A moment bootstrap for the spinless t–V model on the dice lattice at n = 1/2

Spinless fermions move on an infinite two-dimensional lattice with sites A, B and C in each cell. Each cell's bonds, with the far end's cell offset in brackets, are A–B, B–A(1,0), C–A(1,0), B–A(0,1), C–A(0,1), C–A(1,1). Coordination numbers are 6 for A, and 3 for B and C.

  H = Σ_bonds [−t T_ij + V q_i q_j],

with T_ij = c†_i c_j + h.c. and q_i = n_i − ½. Here t = 1 and V = 2. There are n = 1/2 fermions per site, or 3/2 per cell, and e is the ground-state energy per site. Which families of operators raise the lower bound on e most?

Bounds on e are rounded outwards (lower ones down, upper ones up), and a tiny safety margin can shift even round values. Gaps and percentages come from the rounded bounds.

For any operators O_a, the matrix ⟨O_a† O_b⟩ is positive semidefinite. The expectation values (moments) of a ground state averaged over the symmetries of H, particle–hole included, obey this. So the least energy of all symmetric moments that do, and that have the given density, is a lower bound, which a sum of squares certifies. Sites are named by position, so B10 is site B of cell (1,0). The equations of motion
  [c(A11), H] = −[c(C00) + c(B01) + c(C01) + c(B10) + c(C10) + c(B11)] + 2 [q(C00) + q(B01) + q(C01) + q(B10) + q(C10) + q(B11)] c(A11),
  [c(B00), H] = −[c(A00) + c(A01) + c(A10)] + 2 [q(A00) + q(A01) + q(A10)] c(B00)
suggest which O to try.

Positive density matrices on single bonds, kept throughout, give e ≥ −3.0001. At that optimum the amplitudes g = ⟨c†_i c_j⟩ around site A have Σg² = 6 × 0.500² ≈ 1.500, above Pauli's limit ⟨n⟩(1 − ⟨n⟩) = 0.500 × 0.500 ≈ 0.250. Operators are taken from windows: those of radius 0 to 4, counted in bonds, around the sites A00 B00 hold 2, 9, 20, 36 and 56 sites. Taking as O every c_i and c†_i in the largest window gives −1.7485. With windows of radius 0, 1, 2, 3 and 4 this bound is −3.0001, −1.8165, −1.7735, −1.7543 and −1.7485.

Upper bounds come from trial states. Uncorrelated sites, filled at random, have energy 0. A Hartree–Fock state in a tripled cell (densities that differ by up to 0.71 on equivalent sites) gives e ≤ −0.9282. Separate strips holding 8/9 of the bonds, in matrix-product states of bond dimension 50, give e ≤ −0.9116. Large domains of trial states with densities 1/3 and 2/3 give e ≤ −1.2521. A gap is the distance from a lower bound to −1.2521, relative to the energy 1.2521 gained over the uncorrelated sites.

Each round now tries every remaining family and keeps the best. One-site operators fill the window of radius 4, and the others that of radius 3, which has 55 bonds. Here a pair i, j is a bond; l is two bonds from i. Adjoints are included. The 7-site ρ is the density matrix of the sites B00 C00 A01 B01 A10 B10 A11. A ground state also has ⟨[H, O]⟩ = 0, which is tried for number-conserving O of low degree whose equation needs no new moments. Each entry is the rise of the rounded lower bound, in percent of the distance 0.4964 from −1.7485 to the upper bound, and 0 stands for anything under 0.05.
family | new moments at first | round 1 | round 2
{n_i, c†_i c_j} | 161 | 48.2 | 1.1
c_i c_j | 62 | 0 | 0
q_i c_j | 173 | 96.2 | kept
q_i q_j | 62 | 0 | 0
c_i c_l | 283 | 0 | 0
7-site ρ | 167 | 62.0 | 0.1
⟨[H, O]⟩ = 0 | 0 | no equations | 0
Most of what 7-site ρ offered in round 1 is also supplied by q_i c_j. Most of what {n_i, c†_i c_j} offered in round 1 is also supplied by q_i c_j.

In the ladder each row adds to those above it. The last columns are some uncertified means at one optimum. Sums and limits use their unrounded values.
added | moments | largest matrix | seconds for this solve alone | lower bound | gap | T_ij | q_i q_j | Σg² | Pauli's limit
bonds only | 2 | 2 | <0.1 | −3.0001 | 140% | 1.000 | −0.250 | 1.500 | 0.250
c_i | 16 | 56 | <0.1 | −1.7485 | 40% | 0.374 | −0.250 | 0.210 | 0.250
q_i c_j | 189 | 166 | 0.4 | −1.2711 | 1.5% | 0.243 | −0.196 | 0.089 | 0.250
{n_i, c†_i c_j} | 342 | 167 | 1 | −1.2657 | 1.1% | 0.237 | −0.198 | 0.084 | 0.250
all the others at once | 951 | 222 | 3 | −1.2649 | 1.0% | 0.241 | −0.196 | 0.087 | 0.250

From the bound −1.2657 after round 2, leaving out c_i costs 0.2607; q_i c_j costs 0.2437; {n_i, c†_i c_j} costs 0.0054.

The gap 0.0128 of the best bound splits among the terms of H by the difference of their uncertified means:
term | coefficient per site | mean in the bound | in the best trial state | part of the gap
T_ij | −2 | 0.24085 | 0.22656 | 0.0286
q_i q_j | 4 | −0.19580 | −0.19976 | −0.0158

Result: −1.2649 ≤ e ≤ −1.2521, a gap of 1.0%. The best single-domain mean-field energy found, −0.9282, is too high by 0.3239 to 0.3367.